A ground-state bootstrap for a spin-½ chain with YIY, XZ and ZX terms

Each site n ∈ ℤ has a spin ½, with Pauli matrices Xₙ, Yₙ, Zₙ, and

H = Σₙ [−YₙYₙ₊₂ − 0.5 (XₙZₙ₊₁ + ZₙXₙ₊₁)].

Without a trial state, bound ⟨ZₙXₙ₊₁⟩ and the energy per site, e, in every translation-invariant ground state.

Bounds are rounded outwards (lower ones down, upper ones up). Widths and percentages come from the printed bounds.

A ground state is stationary and no local operator A can lower its energy, so ⟨[H, A]⟩ = 0 and ⟨A†[H, A]⟩ ≥ 0. Here

[H, Xₙ] = 2i(−0.5Xₙ₋₁Yₙ − 0.5YₙXₙ₊₁ + Yₙ₋₂Zₙ + ZₙYₙ₊₂),
[H, Yₙ] = 2i(0.5Xₙ₋₁Xₙ − 0.5Zₙ₋₁Zₙ + 0.5XₙXₙ₊₁ − 0.5ZₙZₙ₊₁),
[H, Zₙ] = 2i(0.5Zₙ₋₁Yₙ + 0.5YₙZₙ₊₁ − Yₙ₋₂Xₙ − XₙYₙ₊₂).

A semidefinite program over locally translation-invariant density matrices on four spins gives only ⟨ZₙXₙ₊₁⟩ ≥ −0.708. Each line adds one equation, or the real part of one inequality, rescaled and with its strings translated to the origin. It was picked for its gain and brevity, from up to 12 violated ones tried at that step. Its value at the previous optimum and the program's new bound follow. Any last steps that gained almost nothing are left out.
- A = 2Y₁ − iX₁X₂ + iZ₁Z₂: ⟨7X₁Z₂ + 7Z₁X₂ − 2X₁X₃ + 8Y₁Y₃ − 2Z₁Z₃ + 4Y₁Y₄⟩ ≥ 4 (was −4.95), and now ⟨ZₙXₙ₊₁⟩ ≥ −0.536.
- A = X₁ + 2iY₁X₂ − iZ₁Y₂: ⟨X₁Z₂ + 4Z₁X₂ + 6Y₁Y₃ + Z₁Z₃ − Y₁Y₄⟩ ≥ 1 (was −0.85), and now ⟨ZₙXₙ₊₁⟩ ≥ −0.512.
- A = 3Y₁Y₂ + Z₁X₂: ⟨9X₁Z₂ + 10Z₁X₂ + 3X₁X₃ + 4Y₁Y₃ + 3Z₁Z₃⟩ ≥ 0 (was −0.66), and now ⟨ZₙXₙ₊₁⟩ ≥ −0.508.

Starting afresh from e ≤ 1.225:
- A = X₂ + iX₁Y₂: ⟨2X₁Z₂ + Z₁X₂ − X₁X₃ + 4Y₁Y₃⟩ ≥ 1 (was −5.40), and now e ≤ 0.067.
- A = Z₂ + iY₁X₂ − 2iZ₁Y₂: ⟨X₁Z₂ + 4Z₁X₂ + X₁X₃ + 6Y₁Y₃ − Y₁Y₄⟩ ≥ 1 (was −2.47), and now e ≤ −0.083.
- A = 2Y₁ − iX₁X₂ + iZ₁Z₂: ⟨7X₁Z₂ + 7Z₁X₂ − 2X₁X₃ + 8Y₁Y₃ − 2Z₁Z₃ + 4Y₁Y₄⟩ ≥ 4 (was −3.04), and now e ≤ −0.154.
The short conditions tried left ⟨ZₙXₙ₊₁⟩ ≤ 0.708 almost or wholly unchanged.

The state may be averaged over complex conjugation and over the Pauli strings that commute with H, which settles many equations. With the remaining ones that fit the window (for single strings A within it), and the inequalities of all A on k adjacent spins, the bounds are as follows. Widths are those of e, relative to the estimate |e| ≈ 1.12432 from the trial state below.

spins | k | equations | ⟨ZₙXₙ₊₁⟩ | e | width / |e| | time
3 | 1 | 0 | −0.708 to 0.708 | −1.225 to 0.001 | 109% | 0.06 s
4 | 2 | 0 | −0.447 to 0.708 | −1.225 to −0.275 | 84% | 0.08 s
5 | 3 | 6 | −0.068 to 0.612 | −1.150 to −0.457 | 62% | 0.3 s
6 | 4 | 24 | −0.001 to 0.571 | −1.150 to −0.574 | 51% | 5 s

A matrix-product state of bond dimension 32 has ⟨ZₙXₙ₊₁⟩ = 0.2473 and proves e ≤ −1.12432. On six spins:

conditions | ⟨ZₙXₙ₊₁⟩
equations only | −0.660 to 0.656
equations, k = 1 | −0.442 to 0.656
equations, k = 2 | −0.227 to 0.615
equations, k = 3 | −0.027 to 0.590
equations, k = 4 | −0.001 to 0.571
e ≤ −1.12432 only | 0.182 to 0.433
equations, k = 4, e ≤ −1.12432 | 0.239 to 0.331

The interval from commutators, of width 0.572, is 2.3 times wider than the one from the trial energy, of width 0.251. On six spins positivity alone gives e ≥ −1.150, and commutators add nothing to these digits. Without a trial state, the best bounds are −0.001 ≤ ⟨ZₙXₙ₊₁⟩ ≤ 0.571 and −1.150 ≤ e ≤ −0.574. They come from the first table's row for six spins. The programs' certificates are not printed.